Choosing moments to bound the energy of an acyclic C₁₃H₁₅ anion in the Hubbard model

The neutral parent is C₁₃H₁₅, with the SMILES [CH2]C(=C)C(C([CH2])=C)=C([CH2])C(=C)C=C. Its 13 carbons, numbered in that order, have one π orbital each, and the 12 bonds are 1–2–3, 4–5–6, 8–9, 10–11, 12–13, 2–4, 4–8, 5–7, 8–10 and 10–12. The Hamiltonian is H = −t Σ hᵢⱼ + U Σ nᵢ↑nᵢ↓, where hᵢⱼ = Σσ (c†ᵢσ cⱼσ + h.c.) hops along a bond. Here t = 1 and U = 2, so energies are in units of t.

E₀ is the lowest energy of this finite lattice model with 14 π electrons. Which of nine families of constraints raise a lower bound on it most cheaply?

Bounds are rounded outwards (lower ones down, upper ones up). Unless stated otherwise, gaps and percentages come from the printed numbers.

The Hückel levels are ±2.299, ±1.806, ±1.414, ±1.071, ±0.550 and 0 (three times), so 14 free electrons leave an open shell, with four in the three orbitals at 0, at a total of −14.28. With the interaction, the best determinant found, with Sᶻ = 1, gives E₀ ≤ −7.424, and a matrix-product state of bond dimension 200 gives E₀ ≤ −8.204. Their difference, 0.780, serves as the correlation energy.

A ground state makes the matrix ⟨A†B⟩ positive semidefinite for A, B in any list of operators, and has ⟨A†(Σnᵢ − 14)⟩ = 0, so the least ⟨H⟩ under these conditions is a lower bound. The first list has 1, cᵢσ, nᵢ, nᵢ↑nᵢ↓, cᵢ↑cᵢ↓, the spins Sᵢ and their adjoints. Averaging over spin rotations and the eight permutations of the atoms that preserve H leaves 295 unknown moments, and the bound is −12.284. No state has the optimal moments found. They make atom 10 empty, single and double with probabilities p₀ = 0.000, p₁ = 1.000 and p₂ = 0.000, for which Cauchy–Schwarz limits √(⟨h₈,₁₀⟩² + ⟨h₁₀,₁₁⟩² + ⟨h₁₀,₁₂⟩²) to √(8p₁)(√p₀ + √p₂) = 0.00, yet they have √(0.733² + 1.663² + 0.828²) = 2.00.

At atom 2 the equations of motion are
  [c₂↑, H] = −c₁↑ − c₃↑ − c₄↑ + 2n₂↓c₂↑,
  [n₂↓c₂↑, H] = 2n₂↓c₂↑ − (n₂↓c₁↑ − S⁻₂c₁↓ + c†₁↓c₂↑c₂↓) − (n₂↓c₃↑ − S⁻₂c₃↓ + c†₃↓c₂↑c₂↓) − (n₂↓c₄↑ − S⁻₂c₄↓ + c†₄↓c₂↑c₂↓).
They suggest some of these nine candidates, each taken together with adjoints, spin-rotated images and i ↔ j:
- Hubbard operators: nᵢ↓cᵢ↑ on the 13 atoms
- bond hops: c†ᵢσ cⱼσ′ on the 12 bonds
- spin-dressed electrons: Sᶻᵢcⱼ↑ + S⁻ᵢcⱼ↓ on the 12 bonds
- charge-dressed electrons: nᵢcⱼ↑ on the 12 bonds
- spin-3/2 operators: S⁺ᵢcⱼ↓ on the 12 bonds
- electron triples: cᵢ↑cᵢ↓cⱼ↑ on the 12 bonds
- distant spin dressings: Sᶻᵢcₖ↑ + S⁻ᵢcₖ↓ on the 16 pairs i, k two bonds apart
- distant pair dressings: c†ₖ↓cᵢ↑cᵢ↓ on the 16 pairs i, k two bonds apart
- two-site density matrices: ρ ⪰ 0 on the 12 bonds

Each round tries every candidate left. The table gives the share of the remaining gap that it closes, and in brackets the moments that it adds. Of those that close at least 2% and a third of the round's largest share, the best per added moment is kept. A row ends when its family is kept. We stop after six rounds. Figures for sets whose bounds aren't printed use unrounded values.

candidate | round 1 | round 2 | round 3 | round 4 | round 5 | round 6
Hubbard operators | 79% (117) | 68% (93)
bond hops | 71% (316) | 56% (300) | 13% (300) | 8% (269) | 1% (229) | 3% (198)
spin-dressed electrons | 0% (262) | 50% (238) | 57% (360)
charge-dressed electrons | 49% (262) | 26% (238) | 13% (360) | 15% (533) | 13% (735)
spin-3/2 operators | 0% (172) | 5% (156) | 0% (156) | 14% (83) | <0.1% (63) | 0% (63)
electron triples | 0% (172) | 1% (156) | 0% (156) | 0% (145) | 0% (145) | <0.1% (134)
distant spin dressings | 0% (378) | 6% (378) | 48% (484) | 52% (734)
distant pair dressings | 0.1% (353) | 1% (353) | 9% (488) | 9% (728) | 12% (985) | 14% (1198)
two-site density matrices | 38% (24)

round | added | moments | largest block | seconds for the kept set | E₀ ≥ | gap/correlation energy
1 | two-site density matrices | 319 | 18 | 0.4 | −10.720 | 323%
2 | Hubbard operators | 412 | 18 | 0.4 | −9.020 | 105%
3 | spin-dressed electrons | 772 | 34 | 1.0 | −8.553 | 45%
4 | distant spin dressings | 1506 | 54 | 4.0 | −8.372 | 22%
5 | charge-dressed electrons | 2241 | 70 | 9.1 | −8.351 | 19%
6 | distant pair dressings | 3439 | 90 | 24 | −8.331 | 16%

The spin-dressed electrons work together with the two-site density matrices: they raise the bound by under 0.001 in round 1, but by 1.255 in round 2. Once the Hubbard operators are in, the gain from bond hops falls from 1.411 to 0.107. Leaving one family out of the final set multiplies its gap by 1.02 (two-site density matrices), 4.2 (Hubbard operators), 2.7 (spin-dressed electrons), 2.0 (distant spin dressings), 1.18 (charge-dressed electrons) and 1.16 (distant pair dressings).

Here are some uncertified moments of the optima found, beside the symmetry-averaged trial state's. Spin correlations are left out where the energy needn't fix them yet.

moment | round 1 | round 2 | round 6 | trial state
⟨n₁⟩ | 1.157 | 1.068 | 1.083 | 1.076
⟨n₂⟩ | 1.041 | 1.092 | 1.067 | 1.059
⟨n₄⟩ | 1.111 | 1.131 | 1.190 | 1.278
⟨n₈⟩ | 1.039 | 1.089 | 1.085 | 1.077
⟨n₉⟩ | 1.123 | 1.099 | 1.144 | 1.181
⟨n₁↑n₁↓⟩ | 0.178 | 0.115 | 0.151 | 0.151
⟨n₂↑n₂↓⟩ | 0.116 | 0.240 | 0.226 | 0.225
⟨n₄↑n₄↓⟩ | 0.119 | 0.200 | 0.295 | 0.369
⟨n₈↑n₈↓⟩ | 0.112 | 0.229 | 0.236 | 0.236
⟨n₉↑n₉↓⟩ | 0.164 | 0.153 | 0.214 | 0.258
⟨h₁₂⟩ | 1.195 | 1.191 | 1.127 | 1.134
⟨h₂₄⟩ | 0.983 | 0.857 | 0.911 | 0.894
⟨h₄₈⟩ | 1.020 | 0.965 | 0.961 | 0.946
⟨h₈₉⟩ | 1.298 | 1.329 | 1.325 | 1.399
⟨h₈,₁₀⟩ | 0.932 | 0.794 | 0.783 | 0.720
⟨S₁·S₂⟩ | – | – | −0.214 | −0.218
⟨S₂·S₄⟩ | – | – | −0.108 | −0.096
⟨S₄·S₈⟩ | – | – | −0.117 | −0.104
⟨S₈·S₉⟩ | – | – | −0.280 | −0.299

The mean occupations per one-electron orbital, each rounded on its own, are:

level | round 1 | round 2 | round 6 | trial state
−2.299 | 1.988 | 1.999 | 1.968 | 1.970
−1.806 | 1.959 | 1.979 | 1.958 | 1.952
−1.414 | 1.999 | 1.962 | 1.953 | 1.946
−1.071 | 1.994 | 1.928 | 1.928 | 1.924
−0.550 | 1.950 | 1.827 | 1.860 | 1.859
0.000 | 1.332 | 1.204 | 1.250 | 1.290
0.550 | 0.050 | 0.433 | 0.267 | 0.163
1.071 | 0.012 | 0.110 | 0.105 | 0.101
1.414 | 0.001 | 0.081 | 0.108 | 0.117
1.806 | 0.035 | 0.040 | 0.059 | 0.056
2.299 | 0.016 | 0.029 | 0.046 | 0.041

With the multipliers checked in interval arithmetic, the families kept give −8.331 ≤ E₀ ≤ −8.204. For other values of U, here is the bracket with the first list and Hubbard operators, and the share of it that one more family closes.

U | 1 | 4 | 8 | 16
E₀ ≤ | −10.992 | −3.790 | 2.507 | 12.028
E₀ ≥ | −11.428 | −5.213 | 0.663 | 10.070
bond hops | 14% | 10% | 6% | 3%
spin-dressed electrons | 62% | 52% | 52% | 54%
charge-dressed electrons | 15% | 14% | 19% | 35%
spin-3/2 operators | 0% | 0% | 0% | 0%
electron triples | 0% | 0% | 0% | 0%
distant spin dressings | 58% | 39% | 33% | 30%
distant pair dressings | 17% | 5% | 3% | 2%
two-site density matrices | 7% | 8% | 27% | 54%